Free energy of the spin-½ transverse-field Ising antiferromagnet on the edge-decorated cubic lattice at T = 3

The infinite edge-decorated cubic lattice has sites A, B, C and D in each cell (x,y,z). The bonds are A–C, A–C(0,0,−1), B–C, B–C(−1,0,0), C–D, C–D(0,−1,0) and their translates, where a bare letter means cell 0. Each site has Pauli matrices X, Y, Z, and H is the sum of XᵢXⱼ over bonds and −4 Zᵢ over sites. Bound f = −T ln tr e^(−H/T) per site.

Bounds are rounded outwards (lower ones down, upper ones up). Gaps and their scale Δ come from the printed numbers, and Δ is rounded up.

Cover the lattice with copies of a tile of N sites. The product of their Gibbs states gives Nf ≤ −T ln tr e^(−H_tile/T) + ⟨cut bonds⟩ (Gibbs–Bogoliubov). For a lower bound, put bonds related by H's symmetries in one class, and divide each coupling in the tile by the share of its class that the tiles keep. H is then the mean of that tiling's symmetric images, and as f is concave in H, Nf is at least the scaled tile's free energy.

The tile 1 = A, 2 = B, 3 = C, 4 = D has these levels.
even number of ↓: the characteristic polynomial has the factor E⁴ − 266E² + 1033, and the levels are −16.188, −1.985, −1 (×2), 1 (×2), 1.985, 16.188
odd number of ↓: −√97, −√65 (×2), −√41, √41, √65 (×2), √97
With them unrounded, the trace is e^(5.396) + e^(3.28) + 2e^(2.69) + e^(2.13) + e^(0.66) + … ≈ 292.0, and the cut bonds average zero, so f ≤ −4.2575. Scaling 1–3, 2–3, 3–4 by 2 makes the trace e^(5.587) + e^(3.97) + 2e^(2.75) + e^(1.71) + e^(1.30) + … ≈ 365.7, so f ≥ −4.4264.

These are the bounds from the most compact tiles found, with times that leave out that search.
N | bonds kept | f ≥ | f ≤ | time
4 | 3 of 6 | −4.4264 | −4.2575 | 0.01 s
8 | 7 of 12 | −4.3957 | −4.2671 | 0.04 s

Now order the sites by z, then y, then x, then letter. Give each a shield, a few earlier sites, and let h be its bonds to earlier sites plus its field. By strong subadditivity, f is at least the mean over sites of ⟨h⟩ − T[S(site and shield) − S(shield)]. Each term alone is at least −T ln λmax(R), where R is e^(−h/T) traced over the site.
A has the earlier neighbour C(0,0,−1), and R = 4.206. Its shield then grows by D(0,−1,0), C(−1,0,0), D(1,−1,0).
B has the earlier neighbour C(−1,0,0), and R = 4.206. Its shield then grows by A, D(0,−1,0), D(1,−1,0).
C has the earlier neighbours B, A, D(0,−1,0), and R has eigenvalues 4.206 (×6), 5.483 (×2). Its shield then grows by D(1,−1,0).
D has the earlier neighbour C, and R = 4.206. Its shield then grows by C(0,1,−1), D(−1,0,0), C(0,2,−1).
So −(3/4) ln(4.206 × 4.206 × 5.483 × 4.206) gives f ≥ −4.51. The Markov entropy decomposition instead minimizes that mean over density matrices that agree wherever their images under H's symmetries overlap, with shields grown to k sites. Its gap to the best tiling's f ≤ −4.2671 is given relative to Δ = 2.24, the most that the best lower bound lets f lie below −T ln 2.
k | unknown averages | f ≥ | gap/Δ | time
1 | 25 | −4.3517 | 3.8% | 0.2 s
2 | 45 | −4.3210 | 2.4% | 0.1 s
3 | 139 | −4.3191 | 2.3% | 0.5 s
4 | 810 | −4.3180 | 2.3% | 4 s

These are some uncertified averages in the density matrices that attain those bounds, with a dash where none of them holds the sites.
average | k = 1 | k = 2 | k = 4
⟨XX⟩ on A, C | −0.210 | −0.170 | −0.161
⟨Z⟩ on A | 0.833 | 0.848 | 0.848
⟨Z⟩ on C | 0.792 | 0.806 | 0.811
⟨XX⟩ on A, D(0,−1,0) | 0.361 | 0.065 | 0.039
⟨XX⟩ on C(0,0,−1), D(0,−1,0) | – | −0.099 | −0.031
⟨XX⟩ on C, C(0,1,−1) | – | 0.351 | 0.119

For comparison, the high-temperature series −T ln 2 − (35/4)T⁻¹ + (707/24)T⁻³ is no bound. It is set beside the bounds on f here.
T | k = 3 ≥ | tiles ≤ | series
12 | −9.031 | −9.006 | −9.030
6 | −5.501 | −5.459 | −5.481
3 | −4.320 | −4.267 | −3.905
3/2 | −4.122 | −4.064 | 1.855
3/4 | −4.128 | −4.055 | 57.641